Casimir bounds for a Heisenberg magnet on a tree of nine sites

Site i has spin sᵢ and spin vector Sᵢ (ħ = 1). Enclose the lowest eigenvalue E₀ of
  (a) H = 3S₁·S₂ + 3S₂·S₃ + 2S₃·S₄ + 2S₄·S₅ + 3S₄·S₆ + S₅·S₇ + 2S₆·S₈ + 2S₆·S₉, with spin 3/2 on site 1; 1/2 on sites 2, 3, 4, 5, 6, 7, 8 and 9
  (b) H = 3S₁·S₂ + S₂·S₃ + S₃·S₄ + 3S₄·S₅ + S₄·S₆ + S₅·S₇ + S₆·S₈ + 3S₆·S₉, with all spins 1
  (c) H = −S₁·S₂ + 3S₂·S₃ + S₃·S₄ + S₄·S₅ − S₄·S₆ − S₅·S₇ + 3S₆·S₈ + 3S₆·S₉, with all spins 1/2
  (d) H = S₁·S₂ + S₂·S₃ + S₃·S₄ + S₄·S₅ + S₄·S₆ + S₅·S₇ + S₆·S₈ + S₆·S₉, with all spins 1/2

Bounds are rounded outwards (lower ones down, upper ones up). Percentages come from the rounded numbers as printed.

(a) Giving each term its own lowest eigenvalue, E₀ ≥ −15. Larger blocks can do better, and the addition of angular momenta solves some of them.

If the spins of two groups of sites add up to p ≥ q, the scalar product of their spin vectors is at least −q(p + 1). Allowing stars (a site with some of its neighbours), write H as the sum of the left sides in
  S₁·S₂ ≥ −(1/2)·(5/2) = −5/4
  2S₂·(S₁ + S₃) ≥ −2·(1/2)·3 = −3
  S₃·(S₂ + S₄) ≥ −(1/2)·2 = −1
  S₄·(S₃ + S₅ + S₆) ≥ −5/4
  S₅·(S₄ + S₇) ≥ −1
  2S₆·(S₄ + S₈ + S₉) ≥ −2·(1/2)·(5/2) = −5/2
The shared terms add up: 1 + 2 = 3 for S₁·S₂, S₄·S₆; 2 + 1 = 3 for S₂·S₃; 1 + 1 = 2 for S₃·S₄, S₄·S₅. So E₀ ≥ −10.

For an upper bound, take the state with
  S₁ + S₃ (spin 2) and S₂ coupled to spin 3/2 down, with scalar product −3/2 and ⟨S₁ᶻ⟩ = −27/20, ⟨S₂ᶻ⟩ = 3/10, ⟨S₃ᶻ⟩ = −9/20
  S₄ + S₈ + S₉ (spin 3/2) and S₅ + S₆ (spin 1) coupled to spin 1/2 up, with scalar product −5/2 and ⟨S₄ᶻ⟩ = ⟨S₈ᶻ⟩ = ⟨S₉ᶻ⟩ = 5/18, ⟨S₅ᶻ⟩ = ⟨S₆ᶻ⟩ = −1/6
  S₇ᶻ = 1/2
In a group of sites at its largest spin p, Sᵢ acts as sᵢ/p times the group's spin, and an inner bond gives sᵢsⱼ. The moments follow from a rule: if spins p and q are coupled to total spin S with Sᶻ = S, the first has the mean z component [S(S+1) + p(p+1) − q(q+1)]/(2S + 2). A bond between separate factors of the state gives ⟨Sᵢᶻ⟩⟨Sⱼᶻ⟩. This gives ⟨H⟩ = 3·(−9/8) + 3·(−3/8) + 2·(−9/20)·(5/18) + 2·(−5/12) + 3·(−5/12) + (−1/6)·(1/2) + 2·(−5/12) + 2·(−5/12) = −103/12 ≤ −8.5833.

Hence −10 ≤ E₀ ≤ −8.5833, a gap of 17% of the trial energy's depth below the spectrum's mean (at 0). Numerically (uncertified) E₀ ≈ −9.3586, so the upper bound has 55% of the slack.

(b) Term by term, E₀ ≥ −28.

Allowing stars, write H as the sum of the left sides in
  2S₁·S₂ ≥ −2·1·2 = −4
  S₄·S₅ ≥ −1·2 = −2
  2S₆·S₉ ≥ −4
  S₂·(S₁ + S₃) ≥ −1·3 = −3
  S₄·(S₃ + S₅) ≥ −3
  S₅·(S₄ + S₇) ≥ −3
  S₆·(S₄ + S₈ + S₉) ≥ −1·4 = −4
Here 2 + 1 = 3 for S₁·S₂, S₆·S₉; 1 + 1 + 1 = 3 for S₄·S₅. So E₀ ≥ −23.

For an upper bound, take the state with
  S₄ + S₇ (spin 2) and S₃ + S₅ (spin 2) coupled to spin 0, with scalar product −6
  the singlets S₁·S₂ = S₆·S₉ = −2
  S₈ᶻ = 1
This gives ⟨H⟩ = 3·(−2) − 3/2 + 3·(−3/2) − 3/2 + 3·(−2) = −39/2 = −19.5.

Hence −23 ≤ E₀ ≤ −19.5, a gap of 18% of the trial energy's depth below the spectrum's mean (at 0). Numerically E₀ ≈ −20.7905, so the lower bound has 63% of the slack.

(c) Term by term, E₀ ≥ −9.

Allowing stars, write H as the sum of the left sides in
  −S₁·S₂ ≥ −1/4
  −S₄·S₆ ≥ −1/4
  −S₅·S₇ ≥ −1/4
  3S₂·S₃ ≥ −3·(1/2)·(3/2) = −9/4
  S₄·(S₃ + S₅) ≥ −1
  3S₆·(S₈ + S₉) ≥ −3·(1/2)·2 = −3
So E₀ ≥ −7.

For an upper bound, take the state with
  S₄ and S₅ + S₇ (spin 1) coupled to spin 1/2 up, with scalar product −1 and ⟨S₄ᶻ⟩ = −1/6, ⟨S₅ᶻ⟩ = ⟨S₇ᶻ⟩ = 1/3
  S₈ + S₉ (spin 1) and S₆ coupled to spin 1/2 up, with scalar product −1 and ⟨S₆ᶻ⟩ = −1/6, ⟨S₈ᶻ⟩ = ⟨S₉ᶻ⟩ = 1/3
  the singlet S₂·S₃ = −3/4
  S₁ᶻ = 1/2
This gives ⟨H⟩ = 3·(−3/4) − 1/2 − (−1/6)·(−1/6) − 1/4 + 3·(−1/2) + 3·(−1/2) = −217/36 ≤ −6.0277.

Hence −7 ≤ E₀ ≤ −6.0277, a gap of 16% of the trial energy's depth below the spectrum's mean (at 0). Numerically E₀ ≈ −6.3218, so the lower bound has 70% of the slack.

(d) Term by term, E₀ ≥ −6.

Allowing stars, write H as the sum of the left sides in
  S₁·S₂ ≥ −(1/2)·(3/2) = −3/4
  S₃·(S₂ + S₄) ≥ −1
  S₅·(S₄ + S₇) ≥ −1
  S₆·(S₄ + S₈ + S₉) ≥ −(1/2)·(5/2) = −5/4
So E₀ ≥ −4.

For an upper bound, take 2a + 2b + c + d, where a = (1,2)(3,4)(5,7)(6,8), b = (1,2)(3,4)(5,7)(6,9), c = (1,7)(2,3)(4,5)(6,8), d = (1,9)(2,3)(4,6)(5,7) are products of singlets (↑↓ − ↓↑)/√2, with the free spin up. Between two of them, Sᵢ·Sⱼ is −3/4 or 3/4 times the overlap if their bonds link i to j in an odd or even number of steps, and otherwise 0. So
  ⟨a|H|a⟩ = (3/4)(−1 − 1 − 1 − 1) = −3
  ⟨a|b⟩ = 1/2, ⟨a|H|b⟩ = (3/8)(−1 − 1 − 1 − 1 − 1) = −15/8
  ⟨a|c⟩ = 1/4, ⟨a|H|c⟩ = (3/16)(−1 − 1 − 1 − 1 − 1 − 1) = −9/8
  ⟨a|d⟩ = 1/8, ⟨a|H|d⟩ = (3/32)(−1 − 1 − 1 − 1 − 1 − 1 − 1) = −21/32
  ⟨b|H|b⟩ = (3/4)(−1 − 1 − 1 − 1) = −3
  ⟨b|c⟩ = 1/8, ⟨b|H|c⟩ = (3/32)(−1 − 1 − 1 − 1 − 1 − 1 − 1) = −21/32
  ⟨b|d⟩ = 1/4, ⟨b|H|d⟩ = (3/16)(−1 − 1 − 1 − 1 − 1 − 1) = −9/8
  ⟨c|H|c⟩ = (3/4)(−1 − 1 − 1) = −9/4
  ⟨c|d⟩ = 1/8, ⟨c|H|d⟩ = (3/32)(−1 − 1 − 1 − 1 − 1 − 1) = −9/16
  ⟨d|H|d⟩ = (3/4)(−1 − 1 − 1) = −9/4
and ⟨H⟩ = [4·(−3) + 8·(−15/8) + 4·(−9/8) + 4·(−21/32) + 4·(−3) + 4·(−21/32) + 4·(−9/8) − 9/4 + 2·(−9/16) − 9/4]/[4 + 8·(1/2) + 4·(1/4) + 4·(1/8) + 4 + 4·(1/8) + 4·(1/4) + 1 + 2·(1/8) + 1] = −157/46 ≤ −3.4130.

Hence −4 ≤ E₀ ≤ −3.4130, a gap of 17% of the trial energy's depth below the spectrum's mean (at 0). Numerically E₀ ≈ −3.6019, so the lower bound has 68% of the slack.